Be³⁺ in an anisotropic trap, m = 2: a two-sided bound from Temple's inequality, and the terms that raise the lower bound

An electron moves at distance r from a charge 4 fixed at the origin, and at distance ρ from the z axis. A harmonic trap centred on the origin has frequency 0.6 along z and 0.2 across. E is the lowest level with angular momentum 2 about the z axis. In atomic units
  H = −∇²/2 + V, with V = −4/r + ρ²/50 + 9z²/50.
The task is to bound E from both sides, without a basis set. Proved bounds are rounded outwards at each step, starting from unrounded values. The window and the final percentages come from the printed energies, and a number after “at most” is rounded up.

The configurations are 0 ≤ ρ ≤ r, and V = −4/r + 9r²/50 − 4ρ²/25. The lowest state is unique and has no nodes beyond those that its symmetry forces, so it is χ times a function of r and ρ, where χ = (x + iy)². As ∇²χ = 0, ∇²(χf) = χΔf, where Δf = ∇²f + 2∇χ·∇f/χ. Then
  |∇r|² = 1, |∇ρ|² = 1, ∇r·∇ρ = ρ/r, Δr = 6/r, Δρ = 5/ρ.

Let E₁ be the next level among states of this form, or the start of their continuum if there is none. On these states (H − E)(H − E₁) ≥ 0, as no level lies between. For a trial state with mean ⟨H⟩ < E₁ and variance σ² = ⟨H²⟩ − ⟨H⟩², that gives
  ⟨H⟩ − σ²/(E₁ − ⟨H⟩) ≤ E ≤ ⟨H⟩ (Temple's inequality).
E₁ may be replaced by a proved lower bound that is still above ⟨H⟩, but not by a variational estimate, which is too high. So first bound E₁ from below.

Share the kinetic energy between K = −κ∇²/2 − 4/r and L = −η²∇²/2 + ρ²/50 + 9z²/50, with κ + η² = 1.
Take K first. This is hydrogen-like, with levels −8/(κn²), and among all states with this symmetry there is one with n = 3 below those with n = 4. So its two lowest levels are at least K₀ = −8/(9κ) and K₁ = −1/(2κ).
Now take L. This is an oscillator with frequencies 0.2η across the axis and 0.6η along it. So its two lowest levels are at least L₀ = 0.9η and L₁ = 1.3η.
By Weyl's inequality, E₁ is at least K₁ + L₀ and at least K₀ + L₁. Scan η from 0 to 0.95 in steps of 0.05. Some of the results, including the best, are:
  η | K₁ + L₀ | K₀ + L₁
  0 | −0.500 | −0.889
  0.3 | −0.280 | −0.587
  0.6 | −0.242 | −0.609
  0.9 | −1.822 | −3.509
  0.5 | −0.217 | −0.536
The best is η = 0.5, which proves E₁ ≥ −0.217.

Another way is to use 1/r ≤ 1/ρ, where ρ is the distance from the axis, and leave out the trap across it. The motions along and across the axis then separate. Across it, there is a two-dimensional hydrogen-like atom, with levels −8/n², and with this angular momentum the lowest two have n = 5/2 and 7/2, and are −32/25 and −32/49. Along it, there is an oscillator of frequency 0.6, whose two lowest levels of this symmetry are 0.3 and 1.5. Exciting one or the other gives at least −0.354 or 0.220, which proves E₁ ≥ −0.354.

The better of these is E₁ ≥ −0.217. Now take ψ = χP exp(−S). For any function g,
  H(χg exp(−S)) = χ(Wg + ∇S·∇g − Δg/2) exp(−S), with W = V + ΔS/2 − |∇S|²/2.
The variance is the mean square of Hψ/ψ − ⟨H⟩, the deviation of the local energy. Each round shows how much of it lies in a few regions, but chooses its term by scanning a fixed list of 19 terms for P and 3 for S, with S limited to three terms in all. A constant in a denominator is tried at two values, and the better is used. Terms are ranked by the lower bound that they give. The best term, one of the next four, the one with the lowest ⟨H⟩ and a few drawn at random are shortlisted and optimized more thoroughly, and the best of them is kept. A large variational calculation, which is no part of the proof, is done first to set the regions and the constants, to measure gains and to judge when to stop.
The tables below are only computed. Those of the shortlists use unrounded values, and leave out near-ties with the best. For each state that is kept, P is optimized again after S is rounded, and ⟨H⟩ and σ² are enclosed by quadrature with rigorous error bounds.

Start with S = 1.6r and P = 1. The local energy is
  W = 0.8/r − 1.28 + 0.18r² − 0.16ρ²,
so its mean and variance follow from those of its terms, which are shown rounded:
  term | mean | covariances with the terms so far
  1/r | 0.5333 | 0.056889
  r² | 5.469 | −0.7292, 18.158
  ρ² | 4.688 | −0.62500, 15.564, 14.648
Then ⟨H⟩ ≈ −0.6190 and σ² ≤ 0.0533. Temple's correction is at most 0.0533/0.401 ≤ 0.133, which proves −0.752 ≤ E ≤ −0.618.

Round 1. Of four regions, which may overlap, those with the most variance are:
  region | probability | share of σ² | mean deviation there
  r > 3 | 16% | 53% | 0.13
  ρ < 1 | 7% | 19% | 0.30
  ρ > 3 | 11% | 25% | 0.04
With S = αr, some shortlisted terms for P have these values of ∇S·∇g − Δg/2:
  g = ρ²: 2αρ²/r − 6
  g = rρ²: −6r − 5ρ²/r + 3αρ²
  g = ρ²/(10 + r²): −6/(10 + r²) + 2αρ²/(r(10 + r²)) + 11ρ²/(10 + r²)² − 2αrρ²/(10 + r²)² − 4r²ρ²/(10 + r²)³
  g = ρ²/(1 + r): −6/(1 + r) + 2αρ²/(r(1 + r)) + 5ρ²/(r(1 + r)²) − αρ²/(1 + r)² − ρ²/(1 + r)³
  g = r²ρ²: −6r² − 11ρ² + 4αrρ²
  g = ρ⁶/r⁵: −30ρ⁴/r⁵ + 30ρ⁶/r⁷ + αρ⁶/r⁶
With all the parameters optimized again for each shortlisted term:
  term | its coefficient | ⟨H⟩ | σ² | lower bound
  r² − ρ² in S | 0.13 | −0.63813 | 0.00850 | −0.6583
  ρ² in P | 0.34 | −0.62837 | 0.0359 | −0.7156
  rρ² in P | −0.0046 | −0.61840 | 0.0495 | −0.7417
  ρ²/(10 + r²) in P | 2.7 | −0.63892 | 0.0193 | −0.6846
  ρ²/(1 + r) in P | 0.57 | −0.63643 | 0.0236 | −0.6928
  r²ρ² in P | −0.00083 | −0.62048 | 0.0475 | −0.7383
  ρ⁶/r⁵ in P | 0.10 | −0.63102 | 0.0360 | −0.7179
Keep r² − ρ² in S, although ρ²/(10 + r²) in P gives a lower ⟨H⟩. Rounded, S = 1.44r + 0.13(r² − ρ²) and P = 1.
Then ⟨H⟩ ≈ −0.63836 and σ² ≤ 0.00843. Temple's correction is at most 0.00843/0.421 ≤ 0.0201, which proves −0.6585 ≤ E ≤ −0.6383.

Round 2. Of four regions, which may overlap, those with the most variance are:
  region | probability | share of σ² | mean deviation there
  r > 3 | 20% | 65% | 0.12
  ρ < 1 | 5% | 12% | 0.04
  ρ > 3 | 17% | 62% | 0.13
With S = αr + β(r² − ρ²), some shortlisted terms for P have these values of ∇S·∇g − Δg/2:
  g = ρ²/(1 + r): −6/(1 + r) + 2αρ²/(r(1 + r)) + 5ρ²/(r(1 + r)²) − αρ²/(1 + r)² − 2βrρ²/(1 + r)² + 2βρ⁴/(r(1 + r)²) − ρ²/(1 + r)³
  g = 1/(3 + r²): 7/(3 + r²)² − 2αr/(3 + r²)² − 4βr²/(3 + r²)² + 4βρ²/(3 + r²)² − 4r²/(3 + r²)³
  g = ρ⁴/(1 + r)²: −16ρ²/(1 + r)² + 4αρ⁴/(r(1 + r)²) + 14ρ⁴/(r(1 + r)³) − 2αρ⁴/(1 + r)³ − 4βrρ⁴/(1 + r)³ + 4βρ⁶/(r(1 + r)³) − 3ρ⁴/(1 + r)⁴
With all the parameters optimized again for each shortlisted term:
  term | its coefficient | ⟨H⟩ | σ² | lower bound
  ρ²/(1 + r) in P | −0.17 | −0.645176 | 0.00150 | −0.64867
  ρ² in S | 0.054 | −0.645917 | 7.55×10⁻⁴ | −0.64768
  1/(3 + r²) in P | −1.3 | −0.645232 | 0.00200 | −0.64991
  ρ⁴/(1 + r)² in P | −0.029 | −0.644257 | 0.00330 | −0.65197
Keep ρ² in S. Rounded, S = 1.28r + 0.165(r² − ρ²) + 0.053ρ² and P = 1.
Then ⟨H⟩ ≈ −0.645924 and σ² ≤ 7.54×10⁻⁴. Temple's correction is at most 7.54×10⁻⁴/0.428 ≤ 0.00177, which proves −0.64770 ≤ E ≤ −0.64592.

Round 3. Of four regions, which may overlap, those with the most variance are:
  region | probability | share of σ² | mean deviation there
  r > 3 | 14% | 45% | within ±0.0005
  ρ < 1 | 6% | 18% | −0.026
  ρ > 3 | 11% | 30% | −0.008
With S = αr + β(r² − ρ²) + γρ², some shortlisted terms for P have these values of ∇S·∇g − Δg/2:
  g = ρ²/r: −6/r + 4ρ²/r³ + αρ²/r² − 2βρ²/r + 2βρ⁴/r³ + 4γρ²/r − 2γρ⁴/r³
  g = rρ⁴: −16rρ² − 7ρ⁴/r + 5αρ⁴ + 2βrρ⁴ − 2βρ⁶/r + 8γrρ⁴ + 2γρ⁶/r
With all the parameters optimized again for each shortlisted term:
  term | its coefficient | ⟨H⟩ | σ² | lower bound
  ρ²/r in P | −0.064 | −0.646106 | 2.82×10⁻⁴ | −0.64676
  ρ²/(3 + r²) in P | −0.20 | −0.646116 | 2.95×10⁻⁴ | −0.64680
  rρ⁴ in P | no gain (meaning under about 1% of what is left to gain)
  ρ²/(1 + r) in P | −0.13 | −0.646056 | 3.91×10⁻⁴ | −0.64697
Keep ρ²/r in P, although ρ²/(3 + r²) in P gives a lower ⟨H⟩. Rounded, S = 1.23r + 0.19(r² − ρ²) + 0.046ρ² and P = 1 − 0.064ρ²/r.
Then ⟨H⟩ ≈ −0.6461039 and σ² ≤ 2.85×10⁻⁴. Temple's correction is at most 2.85×10⁻⁴/0.429 ≤ 6.65×10⁻⁴, which proves −0.646769 ≤ E ≤ −0.646103.

Round 4. Of four regions, which may overlap, those with the most variance are:
  region | probability | share of σ² | mean deviation there
  r > 3 | 15% | 37% | 0.001
  ρ < 1 | 6% | 29% | within ±0.0005
  ρ > 3 | 12% | 32% | within ±0.0005
With S = αr + β(r² − ρ²) + γρ², some shortlisted terms for P have these values of ∇S·∇g − Δg/2:
  g = rρ²: −6r − 5ρ²/r + 3αρ² + 2βrρ² − 2βρ⁴/r + 4γrρ² + 2γρ⁴/r
  g = r² − ρ²: −1 + 2αr − 2αρ²/r + 4βr² − 4βρ²
  g = r³: −12r + 3αr² + 6βr³ − 6βrρ² + 6γrρ²
  g = ρ⁴/r: −16ρ²/r + 6ρ⁴/r³ + 3αρ⁴/r² − 2βρ⁴/r + 2βρ⁶/r³ + 8γρ⁴/r − 2γρ⁶/r³
With all the parameters optimized again for each shortlisted term:
  term | its coefficient | ⟨H⟩ | σ² | lower bound
  rρ² in P | −0.00059 | −0.646113 | 2.67×10⁻⁴ | −0.64674
  r² − ρ² in P | −0.041 | −0.646150 | 1.55×10⁻⁴ | −0.64651
  r³ in P | −0.0011 | −0.646115 | 2.28×10⁻⁴ | −0.64665
  ρ⁴/r in P | no gain
Keep r² − ρ² in P. Rounded, S = 1.24r + 0.136(r² − ρ²) + 0.045ρ² and P = 1 − 0.057ρ²/r − 0.04(r² − ρ²).
Then ⟨H⟩ ≈ −0.6461497 and σ² ≤ 1.58×10⁻⁴. Temple's correction is at most 1.58×10⁻⁴/0.429 ≤ 3.69×10⁻⁴, which proves −0.646519 ≤ E ≤ −0.646149.

Round 5. Of four regions, which may overlap, those with the most variance are:
  region | probability | share of σ² | mean deviation there
  r < 1.2 | 8% | 41% | −0.001
  r > 3 | 15% | 41% | 0.005
  ρ < 1 | 6% | 42% | −0.001
With S = αr + β(r² − ρ²) + γρ², some shortlisted terms for P have these values of ∇S·∇g − Δg/2:
  g = r: −3/r + α + 2βr − 2βρ²/r + 2γρ²/r
  g = 1/(5 + r): 3/(r(5 + r)²) − α/(5 + r)² − 2βr/(5 + r)² + 2βρ²/(r(5 + r)²) − 2γρ²/(r(5 + r)²) − 1/(5 + r)³
With all the parameters optimized again for each shortlisted term:
  term | its coefficient | ⟨H⟩ | σ² | lower bound
  rρ⁴ in P | −0.000014 | −0.6461658 | 1.33×10⁻⁴ | −0.646475
  r in P | −0.067 | −0.6461774 | 9.43×10⁻⁵ | −0.646397
  1/(5 + r) in P | 51 | −0.6461842 | 6.59×10⁻⁵ | −0.646338
  rρ² in P | −0.00084 | −0.6461724 | 1.13×10⁻⁴ | −0.646436
Keep 1/(5 + r) in P. Rounded, S = 1.09r + 0.153(r² − ρ²) + 0.046ρ² and P = 1 − 0.55ρ²/r − 0.26(r² − ρ²) + 60/(5 + r).
Then ⟨H⟩ ≈ −0.6461821 and σ² ≤ 6.82×10⁻⁵. Temple's correction is at most 6.82×10⁻⁵/0.429 ≤ 1.59×10⁻⁴, which proves −0.646342 ≤ E ≤ −0.646182.
Only five rounds were planned, so stop here.

The window is 1.6×10⁻⁴ wide. The large variational calculation gives E ≈ −0.646200 and E₁ ≤ 0.078 (computed). So 89% of the window lies below E, and a better bound on E₁ could cut Temple's correction by at most 41%.